Spectral gap of a quantum graph with 14 vertices and 16 wires

The wires are AB, AC, BE, DG, EF, GH of length 1; CH, CI, EL of length 2; AJ, BD, DK, FG, FM, HI, IN of length 3. The Hamiltonian is −d²/dx², with ψ continuous and outgoing slopes that add up to zero at each vertex, so λ₁ = 0. Bound the gap λ₂. How far does it rise when two vertices are merged?

Bounds are rounded outwards (lower ones down, upper ones up). Percentages and ratios come from the printed bounds.

Cutting AJ, DK, EL, FM or IN disconnects the graph, so rearrangement compares it only with an interval of the same length 33 (Nicaise): λ₂ ≥ π²/1089 ≥ 0.00906.

From above, take ψ linear on each wire, with A = 1, B = −2, C = 3, D = −2, E = −4, F = −5, G = −1, H = 2, I = 7, J = 1, K = −3, L = −5, M = −8, N = 11.

wire | ℓ | ∫ψ′² | ∫ψ | ∫ψ²
AB | 1 | 9 | −1/2 | 1
AC | 1 | 4 | 2 | 13/3
AJ | 3 | 0 | 3 | 3
BD | 3 | 0 | −6 | 12
BE | 1 | 4 | −3 | 28/3
CH | 2 | 1/2 | 5 | 38/3
CI | 2 | 8 | 10 | 158/3
DG | 1 | 1 | −3/2 | 7/3
DK | 3 | 1/3 | −15/2 | 19
EF | 1 | 1 | −9/2 | 61/3
EL | 2 | 1/2 | −9 | 122/3
FG | 3 | 16/3 | −9 | 31
FM | 3 | 3 | −39/2 | 129
GH | 1 | 9 | 1/2 | 1
HI | 3 | 25/3 | 27/2 | 67
IN | 3 | 16/3 | 27 | 247
all | 33 | 178/3 | 1/2 | 1957/3

With its mean removed, λ₂ ≤ (178/3)/(1957/3 − (1/2)²/33) = 7832/86107 ≤ 0.09096.

On all such functions, ∫ψ′² − 0.09∫ψ² has the diagonal (2.183, 2.183, 1.85, 1.457, 2.38, 1.457, 2.183, 1.653, 0.9267, 0.2433, 0.2433, 0.44, 0.2433, 0.2433) and the off-diagonals −1.015 for ℓ = 1, −0.53 for ℓ = 2 and −0.3783 for ℓ = 3. Of its pivots 2.18, 1.71, 1.25, 1.36, 1.67, 0.840, 1.12, 0.318, −0.922, 0.372, 0.199, 0.294, 0.127, 0.0015, one is negative, so these functions' gap exceeds 0.09. The rest of a general ψ vanishes at the vertices, adds its energy without a cross term, and costs at least π²/9. By Cauchy–Schwarz, 1/λ₂ ≤ 1/0.09 + 9/π², so λ₂ ≥ 0.08317. Dividing the wires into equal elements, the same two arguments give:

length | nodes | lower | upper | width/upper | time
1 | 31 | 0.08523 | 0.08598 | 0.87% | 3 ms
1/2 | 64 | 0.08533 | 0.08553 | 0.23% | 3 ms
1/4 | 130 | 0.085361 | 0.085409 | 0.056% | 20 ms
1/8 | 262 | 0.085368 | 0.085380 | 0.014% | 50 ms

On a wire of length ℓ, a solution of energy k² is fixed by its end values, which allows an exact count. The number of levels below k² is Σ⌊kℓ/π⌋ plus the number of negative Gaussian pivots of the vertex matrix with diagonal Σ cot kℓ and off-diagonals −1/sin kℓ.

Here every kℓ is below π, so only the pivots count.

k | pivots, A to N | count
0.29218 | 7.48, 5.87, 4.30, 4.67, 5.74, 2.89, 3.85, 1.13, −2.90, 1.30, 0.684, 1.02, 0.434, 2.0×10⁻⁵ | 1
0.29219 | 7.48, 5.87, 4.30, 4.67, 5.74, 2.89, 3.85, 1.13, −2.90, 1.30, 0.684, 1.02, 0.434, −0.00010 | 2

The count alone gives 0.0853691 ≤ λ₂ ≤ 0.0853750, and its lower bound is 9.4 times the first one.

Merging is one constraint, so the new gap lies between λ₂ and λ₃. The same count gives λ₃ ≤ 0.1325, and is repeated for seven of the 91 pairs, starting where the trial ψ differs most.

merged | trial ψ at its vertices | new λ₂ ≥ | new λ₂ ≤ | change of midpoint
M with N | −8, 11 | 0.12808 | 0.12809 | +50%
A with N | 1, 11 | 0.10622 | 0.10623 | +24%
C with E | 3, −4 | 0.11881 | 0.11882 | +39%
J with L | 1, −5 | 0.090240 | 0.090241 | +5.7%
E with M | −4, −8 | 0.089299 | 0.089301 | +4.6%
E with G | −4, −1 | 0.091252 | 0.091253 | +6.9%
A with H | 1, 2 | 0.086628 | 0.086629 | +1.5%

Among these, the largest rise is 50%, for M with N.